Closed-walk bounds for the Kitaev model on a modulated hyperoctagon lattice, K = (2, 1)

Spins 1/2, with their three Pauli matrices Γ, sit on an infinite hyperoctagon lattice with a periodic pattern of couplings. Its 3D cell has four sites (A1 to A4), and A3(0,0,1) is A3 shifted by (0,0,1) cells. Each cell's six bonds form two symmetry classes:
class 1, K₁ = 2: A1–A2, A3–A4 (making dimers)
class 2, K₂ = 1: A1–A3(0,0,1), A1–A4(0,1,1), A2–A3, A2–A4(−1,0,0) (making chains)
A site uses a different Γ for each of its bonds in H = Σ K ΓᵢΓⱼ. Bound the ground-state energy per site, e, without assuming a flux sector.

Bounds are rounded outwards (lower ones down, upper ones up), and any percentage after “over” down. Gaps come from the printed bounds.

Kitaev's mapping turns H into free Majorana fermions with conserved bond signs uᵢⱼ = −uⱼᵢ = ±1. For the best signs, e = −⟨|ε|⟩/2, averaged over the eigenvalues ε of Mᵢⱼ = iKuᵢⱼ. Row sums show |ε| ≤ 4. The moments μₙ = ⟨εⁿ⟩ count closed walks, and odd loops cancel against their reverses. Let w₁, w₂, w₃, w₄ be the mean product of iu around these loops, from −1 (π flux) to 1:
w₁: A1–A2–A3–A4–A2(1,0,0)–A1(1,0,0)–A3(1,0,1)–A2(1,0,1)–A4(0,0,1)–A3(0,0,1), four decagons a cell
w₂: A1–A3(0,0,1)–A4(0,0,1)–A2(1,0,1)–A3(1,0,1)–A1(1,0,0)–A4(1,1,1)–A3(1,1,1)–A2(1,1,1)–A4(0,1,1), two decagons a cell
w₃: A1–A2–A3–A4–A2(1,0,0)–A1(1,0,0)–A3(1,0,1)–A2(1,0,1)–A1(1,0,1)–A4(1,1,2)–A3(1,1,2)–A1(1,1,1)–A2(1,1,1)–A4(0,1,1), two 14-site loops a cell
w₄: A1–A2–A3–A4–A2(1,0,0)–A3(1,0,0)–A1(1,0,−1)–A4(1,1,0)–A3(1,1,0)–A2(1,1,0)–A1(1,1,0)–A3(1,1,1)–A2(1,1,1)–A4(0,1,1), four 14-site loops a cell
With ΣK² = 6 at A1,
  μ₂ = 6
  μ₄ = 54
  μ₆ = 564
  μ₈ = 6342
  μ₁₀ = 74556 + 320w₁ + 40w₂
  μ₁₂ = 903132 + 14592w₁ + 2112w₂
  μ₁₄ = 11179944 + 413504w₁ + 66976w₂ + 896w₃ + 448w₄

Cauchy–Schwarz gives e ≥ −√μ₂/2 ≥ −1.2248. An even polynomial that touches t = |ε| from above at 3/2 and 7/2 uses more:
  53361 + 36892t² − 2192t⁴ + 64t⁶ − 84000t = (2t − 3)²(2t − 7)²(121 + 40t + 4t²) ≥ 0.
Averaging gives 84000⟨|ε|⟩ ≤ 192441 for any flux. So e ≥ −64147/56000 > −1.1455.

For a trial sector, take u = 1 along each bond as listed, but −1 on A1–A4(0,1,1) and A2(0,0,1)–A3(0,0,1), repeated by (1,1,1), (1,0,0) and (0,1,−1). Then w₁ = 0, w₂ = −1, w₃ = 1 and w₄ = 1, and this sector has μ₄ = 54 and μ₆ = 564. Hölder's inequality gives e ≤ −√(μ₂³/μ₄)/2 ≤ −1.0000, and polynomials under |ε| of degree 8, 12, 16, 20 and 32 give −1.0846, −1.1094, −1.1188, −1.1235 and −1.1269. An uncertified band sum is −1.1276.

Any even polynomial above |ε| on [0, 4] bounds e from below once every loop is given its worst flux. A linear program picks one of each degree, and Sturm's theorem checks it. The last two columns describe the uncertified optimum, and like the gap they use the loop relations.
degree | loop types | e ≥ | with loop relations | relative gap to −1.1269 | touches at t | w₁, w₂, w₃, w₄
2 | 0 | −1.2248 | −1.2248 | 8.7% | 2.4 | –
4 | 0 | −1.1735 | −1.1735 | 4.1% | 2.0, 4.0 | –
6 | 0 | −1.1441 | −1.1441 | 1.5% | 1.5, 3.3 | –
8 | 0 | −1.1379 | −1.1379 | 0.98% | 1.4, 3.1, 4.0 | –
10 | 2 | −1.1344 | −1.1344 | 0.67% | 1.2, 2.8, 3.6 | 1, 1
12 | 2 | −1.1328 | −1.1328 | 0.52% | 1.2, 2.5, 3.4, 4.0 | 1, 1
14 | 4 | −1.1312 | −1.1311 | 0.37% | 1.0, 2.0, 3.1, 3.8 | 1, 1, 1, 1
16 | 11 | −1.1308 | −1.1302 | 0.29% | 0.9, 1.8, 3.0, 3.6, 4.0 | 1, 1, 1, 1
18 | 29 | −1.1304 | −1.1295 | 0.23% | 0.8, 1.7, 2.8, 3.4, 3.8 | 1, 1, 1, 1
20 | 53 | −1.1301 | −1.1291 | 0.20% | 0.8, 1.6, 2.7, 3.2, 3.7, 4.0 | 1, 1, 1, 1
Two loops of type 1 merge into one of type 2, whose sign is their product. That relation requires 2w₁ − w₂ ≤ 1. Without the relations, the optimum at degree 16 has w₁ = 1 and w₂ = −1, which makes the left side 3.

The best lower bound is the table's entry for degree 20 with loop relations, from a separate polynomial that isn't printed. So −1.1291 ≤ e ≤ −1.1269. At degree 20 with the loop relations, w₁ ≤ −0.73 would force e ≥ −1.1268, so over 13% of those decagons have zero flux. The 0.0022 between the bounds is too wide for this energy argument to fix the sign of w₁, w₂ or w₃. Only w₁, w₂ and w₃ were tested in this way.